24 free fermions in a floor plan of eleven rectangles

· · A B C
D E F G ·
H I J K ·

The lettered columns are 3, 1, 2, 2 and 2 wide, and the rows, from the top, 1, 2 and 2 high. Spinless fermions fill the lowest 24 levels λₙ of the continuum −∇² in their union, which has hard walls. Bound each level and the total energy. Do these levels obey Pólya's conjecture?

Bounds are rounded outwards (lower ones down, upper ones up), and the levels' ratios to Pólya's bound are rounded down. Gaps and percentages come from the printed bounds.

With area 38, the Li–Yau bound on the sum is 2π×24²/38 ≥ 95.23. Cutting the region into rectangles, and freeing each side that isn't entirely wall, lowers every level. A rectangle's levels are π² times the sum of (half-waves/length)² along x and y:

piece | size | hard on | levels/π²
ABFGJK | 4×5 | bottom, top | 0 + (1/5)² = 1/25; (1/4)² + (1/5)² = 41/400; 0 + (2/5)² = 4/25; (1/4)² + (2/5)² = 89/400; (1/2)² + (1/5)² = 29/100; 0 + (3/5)² = 9/25; (1/2)² + (2/5)² = 41/100; (1/4)² + (3/5)² = 169/400; (3/4)² + (1/5)² = 241/400; (1/2)² + (3/5)² = 61/100; 0 + (4/5)² = 16/25; (1/4)² + (4/5)² = 281/400; (3/4)² + (2/5)² = 289/400; (1/2)² + (4/5)² = 89/100; (3/4)² + (3/5)² = 369/400; too high: 0 + 1 = 1
C | 2×1 | right, bottom, top | too high: (1/4)² + 1 = 17/16
DEHI | 4×4 | left, bottom, top | (1/8)² + (1/4)² = 5/64; (3/8)² + (1/4)² = 13/64; (1/8)² + (1/2)² = 17/64; (3/8)² + (1/2)² = 25/64; (5/8)² + (1/4)² = 29/64; (1/8)² + (3/4)² = 37/64; (5/8)² + (1/2)² = 41/64; (3/8)² + (3/4)² = 45/64; (7/8)² + (1/4)² = 53/64; too high: (5/8)² + (3/4)² = 61/64

Hard partitions raise every level:

piece | size | levels/π²
ABFGJK | 4×5 | (1/4)² + (1/5)² = 41/400; (1/4)² + (2/5)² = 89/400; (1/2)² + (1/5)² = 29/100; (1/2)² + (2/5)² = 41/100; (1/4)² + (3/5)² = 169/400; (3/4)² + (1/5)² = 241/400; (1/2)² + (3/5)² = 61/100; (1/4)² + (4/5)² = 281/400; (3/4)² + (2/5)² = 289/400; (1/2)² + (4/5)² = 89/100; (3/4)² + (3/5)² = 369/400; 1 + (1/5)² = 26/25; (1/4)² + 1 = 17/16; too high: 1 + (2/5)² = 29/25
C | 2×1 | too high: (1/2)² + 1 = 5/4
DEHI | 4×4 | (1/4)² + (1/4)² = 1/8; (1/4)² + (1/2)² = 5/16; (1/2)² + (1/4)² = 5/16; (1/2)² + (1/2)² = 1/2; (1/4)² + (3/4)² = 5/8; (3/4)² + (1/4)² = 5/8; (1/2)² + (3/4)² = 13/16; (3/4)² + (1/2)² = 13/16; (1/4)² + 1 = 17/16; 1 + (1/4)² = 17/16; (3/4)² + (3/4)² = 9/8; too high: (1/2)² + 1 = 5/4

Crouzeix–Raviart levels μₙ on triangles of diameter at most h give 1/λₙ ≤ 1/μₙ + (0.1893h)² (Liu). This proves λ₂₈ ≥ 11.4, which lets the Lehmann–Goerisch method turn 27 piecewise polynomial Ritz functions into lower bounds. Level by level, there are four lower bounds and two upper ones:

n | ≥ cut | ≥ enclosing 10×5 box | ≥ Liu | ≥ Lehmann | ≤ Ritz | ≤ partitioned
1 | 0.39 | 0.49 | 0.67 | 0.67649 | 0.67650 | 1.02
2 | 0.77 | 0.78 | 1.12 | 1.12774 | 1.12775 | 1.24
3 | 1.01 | 1.28 | 1.87 | 1.88016 | 1.88017 | 2.20
4 | 1.57 | 1.67 | 2.06 | 2.07812 | 2.07814 | 2.87
5 | 2.00 | 1.97 | 2.76 | 2.77579 | 2.77580 | 3.09
6 | 2.19 | 1.97 | 2.95 | 2.97332 | 2.97333 | 3.09
7 | 2.62 | 2.46 | 3.45 | 3.47985 | 3.47986 | 4.05
8 | 2.86 | 2.86 | 4.01 | 4.04374 | 4.04375 | 4.17
9 | 3.55 | 3.15 | 4.28 | 4.32600 | 4.32602 | 4.94
10 | 3.85 | 3.65 | 4.50 | 4.53879 | 4.53880 | 5.95
11 | 4.04 | 3.94 | 5.44 | 5.49691 | 5.49693 | 6.03
12 | 4.16 | 3.94 | 5.69 | 5.76572 | 5.76575 | 6.17
13 | 4.47 | 4.04 | 6.00 | 6.07209 | 6.07212 | 6.17
14 | 5.70 | 4.44 | 6.20 | 6.27399 | 6.27403 | 6.94
15 | 5.94 | 5.13 | 6.68 | 6.77056 | 6.77059 | 7.14
16 | 6.02 | 5.13 | 6.96 | 7.06308 | 7.06314 | 8.02
17 | 6.31 | 5.23 | 7.36 | 7.46540 | 7.46547 | 8.02
18 | 6.32 | 6.02 | 8.00 | 8.12610 | 8.12634 | 8.79
19 | 6.93 | 6.41 | 8.21 | 8.33741 | 8.33759 | 9.11
20 | 6.93 | 6.41 | 8.55 | 8.68302 | 8.68340 | 10.27
21 | 7.13 | 6.71 | 9.17 | 9.34726 | 9.34778 | 10.49
22 | 8.17 | 6.71 | 9.77 | 9.94990 | 9.95088 | 10.49
23 | 8.78 | 7.10 | 9.95 | 10.14143 | 10.14251 | 10.49
24 | 9.10 | 7.20 | 10.20 | 10.39173 | 10.39465 | 11.11

Below, bracketing sums the cut and partitioned columns, and the finer Liu row and the last row sum theirs. The other rows are separate runs. Rows with a polynomial degree use Lehmann–Goerisch and Ritz, on meshes that are plain or graded towards the re-entrant corners. Liu's totals are compared with the last upper bound.

method | size | total ≥ | total ≤ | gap/upper | time
bracketing | 3 and 3 pieces | 110 | 152 | 28% | –
Liu, h = 0.75 | 536 edges | 114.0 | – | 17% | 70 ms
Liu, h = 0.19 | 8912 edges | 135.8 | – | 1.4% | 1.3 s
degree 2 | 161 functions | no bound, as Ritz value 27 is 12.00 | 144.5 | – | 10 ms
degree 3 | 382 functions | 130.3 | 138.5 | 5.9% | 40 ms
degree 3, graded | 586 functions | 131.8 | 138.4 | 4.8% | 60 ms
degree 5, graded | 2266 functions | 137.7846 | 137.7913 | 0.0049% | 0.2 s

Pólya's λₙ ≥ 4πn/38 holds for all 24: in order, the levels are at least 2.04, 1.70, 1.89, 1.57, 1.67, 1.49, 1.50, 1.52, 1.45, 1.37, 1.51, 1.45, 1.41, 1.35, 1.36, 1.33, 1.32, 1.36, 1.32, 1.31, 1.34, 1.36, 1.33, 1.30 times as high. Summed, it would give 99.20, or 72% of the last upper bound.